Pairing of 4 active electrons in shells of a cubic grain: quasi-spin bounds

Above two frozen levels, the model keeps three levels at ε = 0, 2, 3 (in model units), with room for Ω = 3, 3, 1 time-reversed pairs. All 4 electrons are paired (seniority 0). With p_j pairs in level j, and S₊ = Σ S_j₊ creating a pair in any state,
H = 4 p₂ + 6 p₃ − G S₊S₋, G = 1.
Bound the lowest energy E in this sector.

Bounds are rounded outwards (lower ones down, upper ones up), and the terms that go into them to the safe side. Gaps come from the printed numbers, unless stated otherwise.

The levels are quasi-spins 3/2, 3/2, 1/2, with S_j₊S_j₋ = p_j(Ω_j − p_j + 1). The Fermi sea p = (2, 0, 0) gives E ≤ 0 − 1·(2·2) = −4. The total quasi-spin is ≤ 7/2, so its Casimir gives S₊S₋ ≤ 2·6 = 12 and E ≥ 0 − 1·12 = −12. The state φ that attains 12 fills each level to 2/7, and has energy (2/7)·18 − 12 ≤ −6.85.

Cauchy–Schwarz. With weights w = 0.47, 0.42, 0.11 of sum 1, S₊S₋ ≤ Σ S_j₊S_j₋/w_j, so H ≥ Σ f_j(p_j) with convex f_j:
f₁ = −(1/0.47) p(4 − p), increments −6.38, −2.13, 2.13
f₂ = 4 p − (1/0.42) p(4 − p), increments −3.14, 1.62, 6.38
f₃ = 6 p − (1/0.11) p(2 − p), increments −3.09
The 2 smallest increments end at −3.14 (next: −3.09) and give p = (1, 1, 0), so E ≥ −6.383 − 3.143 + 0 ≥ −9.53.

Schur complement. The state φ draws 2 of 7 places without replacement, so its energy variance is (2·5/6)·[84/7 − (18/7)²] ≤ 8.98. Orthogonal to φ the quasi-spin is ≤ 5/2, so S₊S₋ ≤ 1·5 and H ≥ 0 − 1·5 = −5. With φ's energy rounded down, the lower root of (−6.858 − E)(−5 − E) = 8.98 gives E ≥ −9.07.

Two-level pieces. Write H as a sum of two pieces, each with one step of the spectrum and a share of G, so that E is at least the sum of their minima. With q pairs above level k, a piece is tridiagonal in q, for two quasi-spins that Perron–Frobenius makes maximal.
k | piece | quasi-spins | q | lowest ≥
1 | 4 q − 0.89 S₊S₋ | 3/2, 2 | 0 to 2 | −7.180
2 | 2 q − 0.11 S₊S₋ | 3, 1/2 | 0 to 1 | −1.151
Piece 1 has diagonal (−3.56, −2.23, 2.66) and off-diagonal −0.89·(4, √18). Shifted by 7.180, its pivots are 3.62, 1.45, 0.00029 > 0.
Piece 2 has diagonal (−1.1, 1.23) and off-diagonal −0.11·(√10). Shifted by 1.151, its pivots are 0.0510, 0.0085 > 0.
Summing both, E ≥ −8.331.

Barta. No off-diagonal element of H is positive, so E is at least the least local energy Hψ/ψ of any ψ > 0. With the amplitude Π x_j^p_j on each placement of the 2 pairs, Hψ/ψ = Σ 2ε_j p_j − G[2 + (Σ p_j/x_j)(Σ (Ω_j − p_j) x_j)]. For x = 1, 0.563, 0.46, the four lowest of the 5 fillings p and the highest are
(0, 1, 1): 10 − 1·(2 + 3.9502·4.126) ≥ −8.299
(2, 0, 0): 0 − 1·(2 + 2·3.149) ≥ −8.298
(0, 2, 0): 8 − 1·(2 + 3.5524·4.023) ≥ −8.292
(1, 1, 0): 4 − 1·(2 + 2.7762·3.586) ≥ −7.956
(1, 0, 1): 6 − 1·(2 + 3.174·3.689) ≥ −7.709
So E ≥ −8.299.

The projected BCS state (S₁₊ + 0.55 S₂₊ + 0.44 S₃₊)²|0⟩/2! has a squared norm of about 6.75, the t² coefficient of (1 + t)³ (1 + 0.3025 t)³ (1 + 0.1936 t). It has ⟨p⟩ ≈ 1.38, 0.510, 0.112 and, from unrounded values, Σ 2ε_j⟨p_j⟩ ≤ 2.71383 and ⟨S₊S₋⟩ ≥ 10.82036, so E ≤ 2.71383 − 1·10.82036 ≤ −8.1065. Barta's least and greatest local energies Hψ/ψ for a converged ψ > 0 (5 components, 10 ms) give −8.1087 ≤ E ≤ −8.1086, with ⟨p⟩ ≈ 1.38, 0.509, 0.113. That upper bound is a gain of 4.1086 on the sea, of which this projected state misses 0.051%.

The column G = 1 gives the gap from each lower bound above to −8.1086, as a share of that gain. The other two use their own gains, and retuned, unrounded bounds.
method | G = 0.25 | G = 1 | G = 4 | time
Casimir | 652% | 95% | 18% | <1 ms
Cauchy–Schwarz | 1.9% | 35% | 30% | 30 ms
Schur | 651% | 23% | 0.24% | <1 ms
two-level pieces | 11% | 5.4% | 0.36% | 10 ms
Barta | 31% | 4.6% | 0.22% | 10 ms